Sum-rule bounds on the π polarizability of [CH₂CHCHCHCHCHCH₂]⁻

C₇H₉⁻ is the planar all-trans zigzag CH₂–CH–CH–CH–CH–CH–CH₂, numbered 1 to 7 in that order. Its chain bonds lie in the yz plane at ±30° to +y, with the even atoms towards +z, and all its angles are 120°. Its bonds, and their symmetric copies, are C1–C2 = 1.38, C2–C3 = 1.43, C3–C4 = 1.41 and C–H = 1.09 Å. Ĥ is the Coulomb Hamiltonian of 8 π electrons (44 more are frozen) in 7 orbitals: π₁² π₂² π₃² π₄² of Hartree–Fock (RHF) in cc-pVDZ, and the 3 virtual π combinations closest to the STO-3G space. Its rounded integrals define a finite-basis problem, not the continuum one. Energies are in Eh, with totals counted from E(RHF) = −270.234 Eh. The Fock levels are π₁ −0.287 (23% on C4), π₂ −0.238 (23% each on C2 and C6), π₃ −0.152 (24% each on C1 and C7), π₄ −0.023 (30% each on C3 and C5), π₅ 0.383 (30% on C4), π₆ 0.509 (27% each on C2 and C6) and π₇ 0.594 (26% on C4). Percentages are uncertified weights of orbitals on atoms and, below, of vectors in excitations i → a of the RHF determinant (only the largest are listed).

ψ is the lowest of 254 ¹A₁ states (in C₂v). An excited state n, at ω above it, has strength s = |⟨n|Y|ψ⟩|², where Y sums the electrons' coordinates. Bound α_yy = 2Σs/ω, and likewise α_zz, in atomic units, from the sums m_k = Σsωᵏ, which are expectation values in ψ, and a sharp floor under ω. Bounds are rounded outwards. Widths are taken from the printed bounds; other table entries, intermediate steps and diagnostics use unrounded values.

Y takes ψ into 236 excited ¹B₂ states, as 85% π₄ → π₅. The lowest (82% π₄ → π₅) has ω ≥ Δ = 0.217. Both ψ and Δ come from an untimed diagonalization, and are then verified. The sums are m₀ = 16.2745, m₁ = 3.77259, m₂ = 0.957293 and m₃ = 0.297384. Putting every ω at Δ gives Unsöld's α_yy ≤ 2m₀/Δ = 32.549/0.217 ≈ 150. The mean is a₁ = m₁/m₀ = 0.23181, so by convexity α_yy ≥ 32.549/0.23181 ≈ 140.4. With the variance b₁² = m₂/m₀ − a₁² ≈ 0.005086, the worst case is a 2×2 matrix with elements a₁, b₁ and a* that has one level at Δ. That needs a* = 0.217 + 0.005086/(0.23181 − 0.217) ≈ 0.5604, so α_yy ≤ 32.549/(0.23181 − 0.005086/0.5604) ≈ 146.2. From m₃ the true element is a₂ ≈ 0.6801, and 32.549/(0.23181 − 0.005086/0.6801) ≈ 145.09 is a lower bound again. In general the sums through m_2k fix k Lanczos steps, and α_yy = 2m₀/(a₁ − b₁²/(a₂ − b₂²/…)). As the derivatives of 1/ω alternate in sign, this is too low when cut off after a_k (Gauss), and too high when closed by the a* that puts a pole at Δ (Radau):
k | a_k | b_k | a* | α_yy ≥ | ≤ | width/middle
1 | 0.2318 | 0.07131 | 0.5604 | 140.4 | 146.2 | 4.0%
2 | 0.6801 | 0.2475 | 0.7285 | 145.09 | 145.78 | 0.47%
3 | 0.8535 | 0.2719 | 0.8086 | 145.664 | 145.744 | 0.055%
4 | 1.130 | 0.4464 | 0.8377 | 145.718 | 145.736 | 0.012%

The 4 steps take 0.9 ms. At k = 2, Gauss puts the rounded strengths 15.89 at 0.221 and 0.38 at 0.691, and Radau 15.45 at 0.217, 0.75 at 0.467 and 0.07 at 0.956. The uncertified spectrum's main lines are 15.4 at 0.217 (82% π₄ → π₅) and 0.463 at 0.437 (41% π₃ → π₆). Radau's pole at Δ gives 98% of its bound, and the real level 98% of α_yy. The upper side has 6.9% of the unrounded slack. The oscillator strengths sum to 2m₁ = 7.55, against 8 active electrons.

Z takes ψ into 253 excited ¹A₁ states, as 37% π₁ → π₇, 32% π₂ → π₆ and 24% π₃ → π₅. The lowest (36% π₄ → π₆) has ω ≥ Δ = 0.287. Here m₀ = 2.064, so α_zz ≤ 4.129/0.287 ≈ 14.4, and then:
k | a_k | b_k | a* | α_zz ≥ | ≤ | width/middle
1 | 0.5225 | 0.1268 | 0.3553 | 7.90 | 8.66 | 9.2%
2 | 0.6054 | 0.2649 | 0.5675 | 8.32 | 8.45 | 1.6%
3 | 0.7905 | 0.2934 | 0.6730 | 8.403 | 8.422 | 0.23%

By each table's last row, the difference α_yy − α_zz lies in [137.296, 137.333], and its sign is settled at k = 1. At a frequency ν < 0.217, 2/ω becomes 1/(ω − ν) + 1/(ω + ν). At k = 4, the ν² coefficient of α_yy lies in [3031.5, 3035.0], and α_yy(ν) in:
ν | k = 1 | k = 2 | k = 4
0.065 | [152.3, 160.4] | [158.7, 159.9] | [159.780, 159.816]
0.13 | [204, 227] | [221.5, 225.8] | [225.37, 225.59]
0.2 | [549, 958] | [805, 951] | [932, 948]

Changing C3–C4 from 1.41 Å, with new orbitals:
C3–C4 | Δ | m₀ | a₁ | b₁ | α_yy at k = 1 | at k = 4
1.20 Å | 0.242 | 14.86 | 0.2558 | 0.0686 | [116.1, 120.0] | [119.541, 119.562]
1.60 Å | 0.181 | 18.09 | 0.2078 | 0.0845 | [174, 189] | [187.450, 187.511]
1.70 Å | 0.161 | 19.19 | 0.1951 | 0.0918 | [196, 220] | [218.12, 218.25]

So α_yy rises at each step from 1.20 Å to 1.70 Å.